An electron and a repulsive charge in a hard sphere with a cubic field and a magnetic field

In atomic units and without spin, H = ½(p + A)² + 1/r + 0.02(x⁴ + y⁴ + z⁴ − 3x²y² − 3y²z² − 3z²x²), with A = 0.45(−y, x, 0), in the continuum ball r < 3, with ψ = 0 at its wall. Enclose E, the lowest level with L_z ≡ 3 mod 4 and odd parity in z. Levels are counted within that sector.

Bounds are rounded outwards (lower ones and floors down, upper ones up). Gaps come from the printed numbers.

Split off U = 0.02(x⁴ + y⁴ + z⁴ − 3x²y² − 3y²z² − 3z²x²) + 0.10125(x² + y²), which is at least −1.08 in the ball. The rest, including 0.45L_z, separates, and local energies bound its first levels:
level | orbital (m) | at least | with U = −1.08
1 | 3d (−1) | 1.932 | 0.852
2 | 5g (−1) | 3.747 | 2.667
3 | 7i (−5) | 4.338 | 3.258
4 | 4d (−1) | 4.817 | 3.737
5 | 5g (3) | 5.547 | 4.467

Try f = r²(3 − r)Y(2, −1), where Y(ℓ, m) are normalized spherical harmonics with Condon–Shortley signs.
  (x⁴ + y⁴ + z⁴ − 3x²y² − 3y²z² − 3z²x²)Y(2, −1) = r⁴[−(4/21)Y(2, −1) − (5√42/231)Y(4, 3) + (5√6/231)Y(4, −1) + (0.033693)Y(6, 3) + (5√455/429)Y(6, −1) + (5√30030/6006)Y(6, −5)], and ⟨r⁴⟩ = 3402/143.
  (x² + y²)Y(2, −1) = r²[(4/7)Y(2, −1) − (2√6/21)Y(4, −1)], and ⟨r²⟩ = 252/55.
With ⟨½p²⟩ = 2 and ⟨1/r⟩ = 1/2, ⟨H⟩ ≈ 2 + 0.5 − 0.45 − 0.090629 + 0.26509, so E ≤ 2.225, and the variance is 1.562. Temple's bound E ≥ ⟨H⟩ − variance/(ρ − ⟨H⟩) needs a floor ρ under level 2 but above ⟨H⟩, and 2.667 is one.

To raise it, replace U by sU − 1.08(1 − s), so that every level rises with s. A floor ρ for one level then stays valid at larger s. There, each negative root of (H − ρ)v = μ(H − ρ)²v in a basis gives a floor ρ + 1/μ for one of the levels below (Lehmann). With 168 polynomials, and each s chosen beforehand from their Ritz values:
s | floor used | new floors, from level 1 | seconds, given the matrices
0.55 | 4.467 for level 5 | 1.533, 3.417, 4.043, 4.404 | 0.01
0.75 | 4.404 for level 4 | 1.780, 3.687, 4.325 | 0.009
1 | 4.325 for level 3 | 2.087, 4.023 | 0.009
With ρ = 4.023 as the floor for level 2, the single function f gives about 2.2245 − 1.562/1.799, so E ≥ 1.35. Two orthogonal functions, each normalized, do better:
function | row of H | row of H² | coefficient
r²(3 − r)Y(2, −1) | 2.22446, 0.64283 | 6.5100, 9.6406 | 30
r²(3 − r)(r − 21/10)Y(2, −1) | 0.64283, 5.66243 | 9.6406, 52.1570 | −7
That mixture has ⟨H⟩ ≈ 2009.48447/949 ≈ 2.11748, ⟨H²⟩ ≈ 4365.641/949 ≈ 4.6003 and variance 0.117, so 2.056 ≤ E ≤ 2.118.

Lehmann's lower bound is Temple's for the best mixture. Here it and Ritz's upper bound use polynomials in r, x, y and z that vanish at the wall, and Δ ≈ 1.94 is the distance to level 2.
degree | functions | Lehmann from 2.667 | Lehmann from 4.023 | Ritz | gap/Δ | seconds, given the matrices
3 | 1 | −1.4 | 1.35 | 2.23 | 0.45 | 0.004
4 | 2 | 1.92 | 2.058 | 2.109 | 0.026 | 0.004
5 | 5 | 2.021 | 2.074 | 2.094 | 0.010 | 0.004
6 | 8 | 2.060 | 2.0825 | 2.0917 | 0.0047 | 0.004
7 | 14 | 2.069 | 2.0841 | 2.0886 | 0.0023 | 0.004
9 | 30 | 2.08697 | 2.087236 | 2.087320 | 4.3e-5 | 0.005
11 | 55 | 2.087259 | 2.0872979 | 2.0873075 | 4.9e-6 | 0.006
13 | 91 | 2.08730564 | 2.08730594 | 2.08730607 | 6.7e-8 | 0.008

The best function has ⟨x⁴ + y⁴ + z⁴ − 3x²y² − 3y²z² − 3z²x²⟩ ≈ −4.05 (f has −4.53) and ⟨x² + y²⟩ ≈ 2.24 (f has 2.62), and its largest weights are 0.9970 on Y(2, −1), 0.0015 on Y(4, −1), 6.2e-4 on Y(6, −1), 5.6e-4 on Y(6, −5) and 2.4e-4 on Y(4, 3) (uncertified).

Scaling the applied fields:
factor | steps in s | level 2's floor before | after | lower | upper
0.1 | 0 | 4.044 | 4.044 | 2.33286 | 2.33287
0.3 | 1 | 3.738 | 4.096 | 2.24665 | 2.24666
0.7 | 1 | 3.126 | 4.027 | 2.12920 | 2.12921
1 | 3 | 2.667 | 4.023 | 2.08730 | 2.08731
1.3 | 2 | 2.208 | 4.036 | 2.08189 | 2.08190